Is the ground state in a magnetic field rotationally symmetric?

(a) A particle in the plane has H = −∇² − BL + B²r²/4 + v, with L its angular momentum, B = 10 and v = r⁴/2 + 4/r². Let E(m) be its lowest energy with L = m. Without a field the ground state has m = 0. Prove or refute that it still has.
(b) As in (a), with v = r⁴/2 + 8/r².
(c) As in (a), with v = r⁴/2 + 16/r².

Bounds are rounded outwards (lower ones down, upper ones up). Differences and percentages come from the rounded numbers as printed.

(a) For ψ = rᵐe^(imθ)f(r) with m ≥ 0, f is a radial function in 2m + 2 dimensions with V = v + B²r²/4 − mB, and E(−m) = E(m) + 2mB.

For m = 5, V = r⁴/2 + 25r² − 50 + 4/r². Take f = φ = e^(−5r²/2), so that f′/φ = −5r. Averaging over the normalized φ², ⟨rⁿ⁺²⟩/⟨rⁿ⟩ = (n + 12)/10, so ⟨1/r²⟩ = 1, ⟨r²⟩ = 6/5 and ⟨r⁴⟩ = 42/25. Then
  kinetic = ⟨25r²⟩ = 30
  potential = ⟨r⁴/2 + 25r² − 50 + 4/r²⟩ = 21/25 + 30 − 50 + 4 = −379/25
and E(5) ≤ 30 − 379/25 = 371/25 = 14.84.

For m = 0, V = r⁴/2 + 25r² + 4/r². For real W(r), integrating ‖ψ′ + Wψ‖² by parts gives H = A†A + U, with A = d/dr + W and U = V + div W − W², where div W = W′ + W/r (it is enough to treat ψ that vanish near r = 0). As A†A ≥ 0, E(0) ≥ inf U, and a number lies under U if the difference can be written with no negative term. With W = ar, U = r⁴/2 + (25 − a²)r² + 2a + 4/r², and inf U is largest near a = 2.26. For W = 2r,
  div W = 4 and W² = 4r²
  U = r⁴/2 + 21r² + 4 + 4/r²
  r²(U − 22) = r⁶/2 + 21r⁴ − 18r² + 4 = (81/4)(r² − 4/9)² + r⁶/2 + 3r⁴/4 ≥ 0
so E(0) ≥ 22.

So the claim is false. Uncertified, the levels for m = 0 to 5 are 30.236, 22.630, 18.647, 16.560, 15.412 and 14.768. The proved E(0) − E(5) ≥ 22 − 14.84 = 7.16 is 46% of the numerical difference.

(b) For m = 5, V = r⁴/2 + 25r² − 50 + 8/r². Take f = φ = r² e^(−3r²), so that f′/φ = 2/r − 6r. Averaging over the normalized φ², ⟨rⁿ⁺²⟩/⟨rⁿ⟩ = (n + 16)/12, so ⟨1/r²⟩ = 6/7, ⟨r²⟩ = 4/3 and ⟨r⁴⟩ = 2. Then
  kinetic = ⟨36r² − 24 + 4/r²⟩ = 48 − 24 + 24/7 = 192/7
  potential = ⟨r⁴/2 + 25r² − 50 + 8/r²⟩ = 1 + 100/3 − 50 + 48/7 = −185/21
and E(5) ≤ 192/7 − 185/21 = 391/21 < 18.62.

For m = 0, V = r⁴/2 + 25r² + 8/r². With W = ar, U = r⁴/2 + (25 − a²)r² + 2a + 8/r², and inf U is largest near a = 1.69. For W = 2r,
  div W = 4 and W² = 4r²
  U = r⁴/2 + 21r² + 4 + 8/r²
  r²(U − 30) = r⁶/2 + 21r⁴ − 26r² + 8 = (r² − 2/3)²(r²/2 + 29/3) + 12(r² − 5/9)² ≥ 0
so E(0) ≥ 30.

So the claim is false. Uncertified, the levels for m = 0 to 5 are 38.647, 30.392, 25.118, 21.843, 19.782 and 18.459. The proved E(0) − E(5) ≥ 30 − 18.62 = 11.38 is 56% of the numerical difference.

(c) For m = 5, V = r⁴/2 + 25r² − 50 + 16/r². Take f = φ = r e^(−5r²/2), so that f′/φ = 1/r − 5r. Averaging over the normalized φ², ⟨rⁿ⁺²⟩/⟨rⁿ⟩ = (n + 14)/10, so ⟨1/r²⟩ = 5/6, ⟨r²⟩ = 7/5 and ⟨r⁴⟩ = 56/25. Then
  kinetic = ⟨25r² − 10 + 1/r²⟩ = 35 − 10 + 5/6 = 155/6
  potential = ⟨r⁴/2 + 25r² − 50 + 16/r²⟩ = 28/25 + 35 − 50 + 40/3 = −41/75
and E(5) ≤ 155/6 − 41/75 = 3793/150 < 25.29.

For m = 0, V = r⁴/2 + 25r² + 16/r². With W = ar², U = (1/2 − a²)r⁴ + 25r² + 3ar + 16/r², and inf U is largest near a = 0.707. For W = 2r²/3,
  div W = 2r and W² = 4r⁴/9
  U = r⁴/18 + 25r² + 2r + 16/r²
  r²(U − 83/2) = r⁶/18 + 25r⁴ + 2r³ − 83r²/2 + 16 = r(r − 9/10)²(r³/18 + r²/10 + 5027r/200 + 23581/500) + (92129/4000)(r − 5/6)² + 55759r/300000 + 31/5760 ≥ 0
so E(0) ≥ 83/2 = 41.5.

So the claim is false. Uncertified, the levels for m = 0 to 5 are 50.586, 41.843, 35.412, 30.817, 27.558 and 25.235. The proved E(0) − E(5) ≥ 41.5 − 25.29 = 16.21 is 64% of the numerical difference.